How a potential on H polarizes the rest of alane

Alane, AlH₃, is trigonal planar, in the yz plane with one bond along z. It has Al–H = 1.59 Å. Ĥ is the Coulomb Hamiltonian of 6 electrons (10 more are frozen) in 7 orbitals: 3a₁′² 2e′⁴ of Hartree–Fock (RHF) in cc-pVDZ, and the 4 virtual combinations closest to the STO-3G space. Its rounded integrals define a finite-basis problem, not the continuum one. Energies are in Eh, with totals counted from E(RHF) = −243.632 Eh. The Fock levels are 3a₁′ −0.569 (52% on H), 2e′ −0.430 (70% on H), 2a₂″ 0.186 (100% on Al), 4a₁′ 0.353 (52% on Al) and 3e′ 0.524 (70% on Al). Percentages are uncertified weights of orbitals on sets of like atoms and, below, of vectors in excitations i → a of the RHF determinant (only the largest are listed).

ψ is the lowest of 152 ¹A₁ states (in C₂v), with energy E₀. Let O_b be the number of valence electrons on atom b, in Löwdin-orthogonalized projections of the valence STO-3G functions. Adding −εO_a to Ĥ, where a is one of the H atoms, changes ⟨O_b⟩ by εR_b to first order. Bound R_b, first when b is one of the H atoms, 2 bonds away. Bounds are rounded outwards. Widths are taken from the printed bounds; other table entries, intermediate steps and diagnostics use unrounded values.

As an exception, the self-response's ratio to the uncoupled one comes from the printed numbers. Its range is rounded outwards.

R_b = 2⟨f|K⁻¹|g⟩, where K = Ĥ − E₀, and f and g are the parts of O_aψ and O_bψ orthogonal to ψ. An untimed diagonalization, then verified, supplies ψ and the gap in K ⪰ Δ for each symmetry in which f has a part:
symmetry | states | lowest state | Δ | f consists of | ‖f‖ | ‖g‖ | ⟨f, g⟩
¹A₁ | 151 | 82% 2e′ → 4a₁′ | 0.523 | 50% 2e′ → 3e′ and 23% 3a₁′ → 4a₁′ | 0.428 | 0.6149 | −0.0117
¹B₂ | 128 | 82% 2e′ → 4a₁′ | 0.523 | 45% 2e′ → 4a₁′ and 29% 2e′ → 3e′ | 0.4415 | 0 | 0

For any x and y, with residuals r = f − Kx and s = g − Ky, J = ⟨f, y⟩ + ⟨x, s⟩ is off by ⟨r|K⁻¹|s⟩. As ‖2K⁻¹ − 1/Δ‖ ≤ 1/Δ, R_b lies in 2J + (⟨r, s⟩ ± ‖r‖‖s‖)/Δ, summed over symmetries (Barnsley–Robinson). With x = y = 0 this is (−0.01171 ± 0.4280×0.6149)/0.523 ≈ [−0.53, 0.49]. Taking x = f/ω, with f's mean excitation energy ω = 0.681 and 0.638, and y likewise, gives −0.0712 + (−0.002798 ± 0.05295×0.09421)/0.523 ≈ [−0.087, −0.066]. Later rows make J stationary in larger spaces: the span of O_cψ over all atoms c, or excitations of the determinant. Widths are relative to the uncertified R_b = −0.0809.
x and y | dimension | ms | 2J | centre shift | ± | R_b | relative width | R_a
x = y = 0 | 0 | 2 | 0 | −0.022 | 0.503 | [−0.53, 0.49] | 1260% | [0.00, 1.45]
x ∝ f, y ∝ g | 2 | 1 | −0.0712 | −0.0054 | 0.0095 | [−0.087, −0.066] | 26% | [1.149, 1.183]
span of all O_cψ | 3 | 3 | −0.0712 | −0.0062 | 0.009 | [−0.087, −0.068] | 23% | [1.150, 1.183]
singles | 9 | 2 | −0.078 | −0.001 | 0.096 | [−0.18, 0.02] | 247% | [1.08, 1.36]
up to doubles | 60 | 2 | −0.083 | 0.005 | 0.073 | [−0.16, 0.00] | 198% | [1.11, 1.32]
up to triples | 149 | 2 | −0.08123 | 0.00077 | 0.00297 | [−0.0835, −0.0774] | 7.5% | [1.1723, 1.1801]
up to quadruples | 239 | 2 | −0.08098 | 0.00024 | 0.00089 | [−0.0817, −0.0798] | 2.3% | [1.1735, 1.1759]
up to quintuples | 272 | 3 | −0.0809061 | 0.0000168 | 0.0000187 | [−0.080908, −0.080870] | 0.047% | [1.173940, 1.173980]

2J is no bound off the diagonal: it is too high in the row 'x ∝ f, y ∝ g' and too low in 'up to doubles'. Pooling the symmetries, with one gap and total norms, would make the doubles' interval 1.4 times as wide. The 3 vectors made from the correlated ψ give an interval 8.4 times narrower than the 60 excitations of the determinant.

For all atoms, beside the uncertified sum over uncoupled RHF orbitals:
b | bonds from H | ⟨f, g⟩ | uncoupled | x ∝ f, y ∝ g | span of all O_cψ | up to quintuples | first of all the trial spaces to fix the sign
H | 0 | 0.3781 | 1.021 | [1.149, 1.183] | [1.150, 1.183] | [1.173940, 1.173980] | x ∝ f, y ∝ g
Al | 1 | −0.3547 | −0.952 | [−1.020, −1.004] | [−1.020, −1.004] | [−1.01224, −1.01212] | x ∝ f, y ∝ g
H (×2) | 2 | −0.0117 | −0.035 | [−0.095, −0.061] | [−0.094, −0.061] | [−0.080909, −0.080869] | x ∝ f, y ∝ g

Alternation of the sign with the number of bonds provably fails at the H 2 bonds away. By the best bounds on R_a, the self-response is 1.14 to 1.15 times the uncoupled one.